Band minimum with Raman-type spin–orbit coupling, in a hexagonal lattice with plane group p6

A spin-½ particle in the infinite plane has H = p² + 0.8 p₁σy + 0.2 σz + V, where p₁ and p₂ are the components of −i∇ along ∇x and across it (on the side of ∇y), and

V = 0.8 C₁ − 0.4 C₂ + 0.2 C₃
C₁ = cos x + cos y + cos(x − y)
C₂ = cos(3x − 2y) + cos(2x + y) + cos(x − 3y)
C₃ = cos 3x + cos 3y + cos(3x − 3y)

The coordinates are the phases bᵢ·r of the cell's reciprocal basis, so ∇² = ∂x² + ∂x∂y + ∂y², with energies in units of ħ²b₁²/2m. Reciprocal vectors G = (h, j) have integer entries, and |G|² = h² + hj + j². Bound its least energy E₁ over all Bloch vectors. Γ is the point k = 0.

Bounds are rounded outwards (lower ones down, upper ones up), and squared distances are rounded up. Percentages come from the printed numbers.

Term by term V ≥ −(0.8×3 + 0.4×3 + 0.2×3) = −4.2, and subdividing the cell proves V ≥ v = −1.92. First bound E₀, the least energy of p² + V, whose eigenfunction is positive and so fully symmetric.

function | t = p² | mean square
f₁ = 1 | 0 | 1
f₂ = cos x + cos y + cos(x − y) | 1 | 3/2
f₃ = cos(2x − y) + cos(x − 2y) + cos(x + y) | 3 | 3/2
f₄ = cos 2x + cos 2y + cos(2x − 2y) | 4 | 3/2
f₅ = cos(3x − y) + cos(2x − 3y) + cos(x + 2y) | 7 | 3/2
f₆ = cos(3x − 2y) + cos(2x + y) + cos(x − 3y) | 7 | 3/2
f₇ = cos 3x + cos 3y + cos(3x − 3y) | 9 | 3/2
f₈ = cos(4x − 2y) + cos(2x − 4y) + cos(2x + 2y) | 12 | 3/2
f₉ = cos(4x − y) + cos(3x − 4y) + cos(x + 3y) | 13 | 3/2
f₁₀ = cos(4x − 3y) + cos(3x + y) + cos(x − 4y) | 13 | 3/2
f₁₁ = cos 4x + cos 4y + cos(4x − 4y) | 16 | 3/2

C₁f₁ = f₂
C₂f₁ = f₆
C₃f₁ = f₇
Vf₁ = 0.8 f₂ − 0.4 f₆ + 0.2 f₇
C₁f₂ = (3/2) f₁ + f₂ + f₃ + (1/2) f₄
C₂f₂ = (1/2) f₃ + (1/2) f₄ + (1/2) f₅ + (1/2) f₇ + (1/2) f₈ + (1/2) f₁₀
C₃f₂ = (1/2) f₄ + (1/2) f₅ + (1/2) f₆ + (1/2) f₉ + (1/2) f₁₀ + (1/2) f₁₁
Vf₂ = 1.2 f₁ + 0.8 f₂ + 0.6 f₃ + 0.3 f₄ − 0.1 f₅ + 0.1 f₆ − 0.2 f₇ − 0.2 f₈ + 0.1 f₉ − 0.1 f₁₀ + 0.1 f₁₁

Orthogonal to f₁ and f₂, p² + V ≥ t + v ≥ 3 − 1.92 = 1.08. So E = −0.532 is a lower bound if the Schur complement of p² + V − E on f₁ and f₂ is nonnegative. Each other function lowers that by at most the product of its couplings over t + v − E, which leaves [[a, b], [b, c]], with
a = 0.532 − 0.24/5.612 − 0.06/7.612 ≥ 0.4813
c = 3.498 − 0.54/1.612 − 0.135/2.612 − 0.03/5.612 − 0.06/7.612 − 0.06/10.612 − 0.03/11.612 − 0.015/14.612 ≥ 3.0888
|b| = |1.2 + 0.06/5.612 + 0.06/7.612| ≤ 1.2186
As a > 0 and ac ≥ b², E₀ ≥ −0.532. From above, f₁ + u f₂ has energy (2.4 u + 2.7 u²)/(1 + 1.5 u²), and u = −0.36 gives E₀ ≤ −0.430. More functions give −0.4920 ≤ E₀ ≤ −0.4919.

Without V the least energy is min [p² − √(0.64 p² + 0.04)] = −0.2225, so E₁ ≥ −2.143. Multiplying the minimizing spinor plane wave by that eigenfunction gives E₁ ≤ E₀ − 0.2225 ≤ −0.714. Completing squares, H = (p₁ + 0.4σy)² + p₂² − 0.16 + 0.2σz + V. A gauge field, even a matrix one, can't bring the kinetic energy below that of the spinor's modulus, so this diamagnetic inequality gives E₁ ≥ E₀ − 0.16 − 0.2 ≥ −0.852. Or give a share s of p² to the spin terms and the rest to V, and add the two parts' least energies. These rows include the best of s = 0.1, 0.2, …, 0.9:

s | spin part ≥ | lattice part ≥ | E₁ ≥
0.3 | −0.553 | −0.573 | −1.126
0.5 | −0.352 | −0.647 | −0.999
0.7 | −0.273 | −0.762 | −1.035

V's symmetries that keep the two axes, with the spin turned to match, leave 1/2 of the zone, a quadrilateral with corners (2/3, −1/3), (1/3, 1/3), (1/3, −2/3) and (−1/3, 2/3). Keep 218 spinor waves, and use H ≥ p² − 0.8 |p| − 2.12 on the rest, with |p| ≥ |G| − max |k|, in a Schur complement at energy 0.4, to get a lower matrix. Cut the domain into cells, and let μ be the lower matrix's least eigenvalue at k, which is at most the lowest band there. For any point c, μ − |k − c|² is concave in k, so its least value at the corners bounds the whole cell. With rounded entries, eight triangles give E₁ ≥ −0.793:

corners | μ there | c | squared distance to c | least difference
(1/6, 1/6), (−1/6, 1/3), (−1/3, 2/3) | −0.727, −0.677, −0.680 | (−0.04, 0.37) | 0.043, 0.023, 0.088 | −0.770
(1/6, 1/6), (0, 0), (−1/6, 1/3) | −0.727, −0.732, −0.677 | (0.08, 0.08) | 0.023, 0.020, 0.063 | −0.752
(1/6, 1/6), (1/3, 1/3), (−1/3, 2/3) | −0.727, −0.680, −0.680 | (0, 0.41) | 0.047, 0.092, 0.092 | −0.774
(1/3, −1/6), (0, 0), (1/6, 1/6) | −0.727, −0.732, −0.727 | (0.16, 0) | 0.029, 0.026, 0.029 | −0.758
(1/2, −1/2), (1/3, −2/3), (0, 0) | −0.633, −0.680, −0.732 | (0.14, −0.28) | 0.099, 0.113, 0.059 | −0.793
(2/3, −1/3), (1/3, −1/6), (1/6, 1/6) | −0.680, −0.727, −0.727 | (0.37, −0.04) | 0.088, 0.023, 0.043 | −0.770
(2/3, −1/3), (1/3, 1/3), (1/6, 1/6) | −0.680, −0.680, −0.727 | (0.41, 0) | 0.092, 0.092, 0.047 | −0.774
(2/3, −1/3), (1/2, −1/2), (0, 0) | −0.680, −0.633, −0.732 | (0.28, −0.14) | 0.113, 0.099, 0.059 | −0.793

Ritz's value at (7/16, 0), found by the bisection below, gives E₁ ≤ −0.746922. The slack is the distance to the best upper bound, as a share of E₀ − E₁ ≈ 0.255. Now bisect the worst cell repeatedly, each half keeping its parent's bound if that is better. Here the corner values and distances aren't rounded.

method | E₁ ≥ | slack | time
diamagnetic | −0.852 | 41% | –
sharing, s = 0.5 | −0.999 | 99% | –
two triangles | −1.013 | 104% | 81 ms
eight triangles | −0.791 | 17% | 0.4 s
30 triangles | −0.7502 | 1.3% | 1.6 s
120 triangles | −0.746956 | 0.013% | 6.7 s

So −0.746956 ≤ E₁ ≤ −0.746922. At Γ the band is at least −0.732, so the minimum isn't there. The spin terms gain between 1.14 and 1.15 times what they do without V. At other couplings:

spin–orbit terms times | E₀ − E₁ | without V | a near-best k
0.5 | [0.208, 0.209] | 0.200 | (0, 0)
1 | [0.254, 0.256] | 0.223 | (0.44, 0)
1.5 | [0.429, 0.430] | 0.388 | (0.50, 0)